Hydrogen in a spherical cavity: local-energy bounds

In atomic units, H = −½∇² − 1/r acts in the 3D continuum region r < 2, with ψ = 0 at r = 2. Bound E, the second level with ℓ = 3, from both sides. Levels are counted within that sector.

Bounds, including intermediate ones, are rounded outwards (lower ones down, upper ones up). Gaps and shortfalls come from the printed numbers.

Removing the wall at r = 2 lowers every level, to the Coulomb level n = 3 + 2 = 5, so E ≥ −1²/(2·5²) = −0.02000. A share 0.048 of the kinetic energy holds −1/r above its level n = 4, −0.03125/0.048. The other 0.952 sees the empty cavity, whose second level exceeds 13.56, so E ≥ 0.952·13.56 − 0.03125/0.048 ≥ 12.25. The tangent 1/r ≤ (27/32)/r² + 8/27 turns the empty cavity's Bessel order 7/2 into 13/4. That function's second positive zero exceeds 10.09, so E ≥ 10.09²/8 − 8/27 ≥ 12.42.

Put r = 2x and write the radial function as r³ f(x). On 0 < x < 1,
  Hf = [−x f″ − 8f′ − 4f]/(8x).
The boundary condition is f(1) = 0. Any such f with one simple node and a bounded local energy e = Hf/f is the second eigenfunction of H − e, with eigenvalue 0, so E lies between the extremes of e. The node is put at x = 2/3. For e to stay finite, f needs f′(0) = −½f(0) (the cusp), f″(1) = −8f′(1) and f″(2/3) = −12f′(2/3).

The simplest choice is f = 120 − 60x − 1120x² + 2464x³ − 1935x⁴ + 531x⁵ = (1 − x)(2 − 3x)(60 + 120x − 350x² + 177x³). Then e = (2550 − 2305x − 177x²)/(120 + 240x − 700x² + 354x³), which is least at x = 1 and greatest at x = 0, so 34/7 ≤ E ≤ 21.25.

Degree 7 allows:
  f = (1 − x)(2 − 3x)(20 + 40x − 26x² − 205x³ + 264x⁴ − 90x⁵) = 40 − 20x − 192x² − 160x³ + 1475x⁴ − 2115x⁵ + 1242x⁶ − 270x⁷,
  f′ = −20 − 384x − 480x² + 5900x³ − 10575x⁴ + 7452x⁵ − 1890x⁶,
  f″ = −384 − 960x + 17700x² − 42300x³ + 37260x⁴ − 11340x⁵,
  8x·Hf = 3536x + 5568x² − 64260x³ + 121000x⁴ − 88416x⁵ + 21492x⁶ + 1080x⁷,
  e = (442 + 1801x − 4193x² + 1941x³ + 90x⁴)/(40 + 80x − 52x² − 410x³ + 528x⁴ − 180x⁵).
Expand both polynomials in x^j(1 − x)^(5 − j):
j | numerator | denominator | ratio
0 | 442 | 40 | 11.05
1 | 4011 | 280 | 14.33
2 | 7431 | 668 | 11.12
3 | 4588 | 314 | 14.61
4 | 807 | 72 | 11.21
5 | 81 | 6 | 13.50
The denominators are positive, so f has no other zero and e is a weighted mean of the ratios. Rows 0 and 3, rounded outwards, prove 11.05 ≤ E ≤ 14.62. Subdivision sharpens that to 11.05 ≤ E ≤ 13.50, with e least at x = 0.

Degree 9 does better:
  f = (1 − x)(2 − 3x)(20 + 40x − 38x² − 121x³ + 37x⁴ + 210x⁵ − 195x⁶ + 50x⁷) = 40 − 20x − 216x² + 68x³ + 565x⁴ − 128x⁵ − 1329x⁶ + 1705x⁷ − 835x⁸ + 150x⁹,
  f′ = −20 − 432x + 204x² + 2260x³ − 640x⁴ − 7974x⁵ + 11935x⁶ − 6680x⁷ + 1350x⁸,
  f″ = −432 + 408x + 6780x² − 2560x³ − 39870x⁴ + 71610x⁵ − 46760x⁶ + 10800x⁷,
  8x·Hf = 3968x − 1176x² − 25132x³ + 5420x⁴ + 104174x⁵ − 161774x⁶ + 93380x⁷ − 18260x⁸ − 600x⁹,
  e = (992 + 2186x − 2306x² − 7689x³ + 10280x⁴ − 3210x⁵ − 100x⁶)/(80 + 160x − 152x² − 484x³ + 148x⁴ + 840x⁵ − 780x⁶ + 200x⁷).
Expand both polynomials in x^j(1 − x)^(7 − j):
j | numerator | denominator | ratio
0 | 992 | 80 | 12.400
1 | 9130 | 720 | 12.681
2 | 31642 | 2488 | 12.718
3 | 48291 | 3956 | 12.207
4 | 34904 | 2692 | 12.966
5 | 12058 | 940 | 12.828
6 | 2094 | 168 | 12.464
7 | 153 | 12 | 12.750
Rows 3 and 4 prove 12.207 ≤ E ≤ 12.966. Subdivision sharpens that to 12.400 ≤ E ≤ 12.750, with e least at x = 0.

The next level in the sector is Δ ≈ 9.77 higher. Polynomials that share a numerical solution's node, near x = 0.6657, are fitted to flatten e about its energy. Checked exactly, they give:
degree | lower | upper | gap/Δ | seconds
7 | 12.32 | 12.97 | 0.067 | 0.01
9 | 12.621 | 12.643 | 0.0023 | 0.02
11 | 12.6305 | 12.6316 | 1.1e-4 | 0.02
13 | 12.631030 | 12.631065 | 3.6e-6 | 0.03
16 | 12.63104760 | 12.63104794 | 3.5e-8 | 0.06

At E ≈ 12.63 the eigenfunction's series begins 1 − 0.5x − 5.50x² + 2.42x³ + 12.4x⁴ − 4.90x⁵, and f/40 begins 1 − 0.5x − 5.4x² + 1.7x³ + 14.1x⁴ − 3.2x⁵. The printed f of degree 9 has ⟨r⟩ ≈ 1.200, against 1.200 for the eigenfunction (both uncertified). Its bounds are 0.036 Δ apart, while its mean energy is only 7.1e-6 Δ below E (from unrounded values). With the node held at 2/3, the fit of degree 16 gives only 12.58 ≤ E ≤ 12.72, a gap of 0.014 Δ. The comparison bounds fall short of the best upper bound by 1.3 Δ (free atom), 0.039 Δ (shared kinetic energy) and 0.022 Δ (inverse-square tangent).

Local-energy bounds on the same level with ∂ψ/∂r = −σψ at r = 2:
σ | lower | upper
0 | 8.3574 | 8.3575
0.5 | 8.6558 | 8.6559
5 | 10.6004 | 10.6005
∞ (ψ = 0) | 12.6310 | 12.6311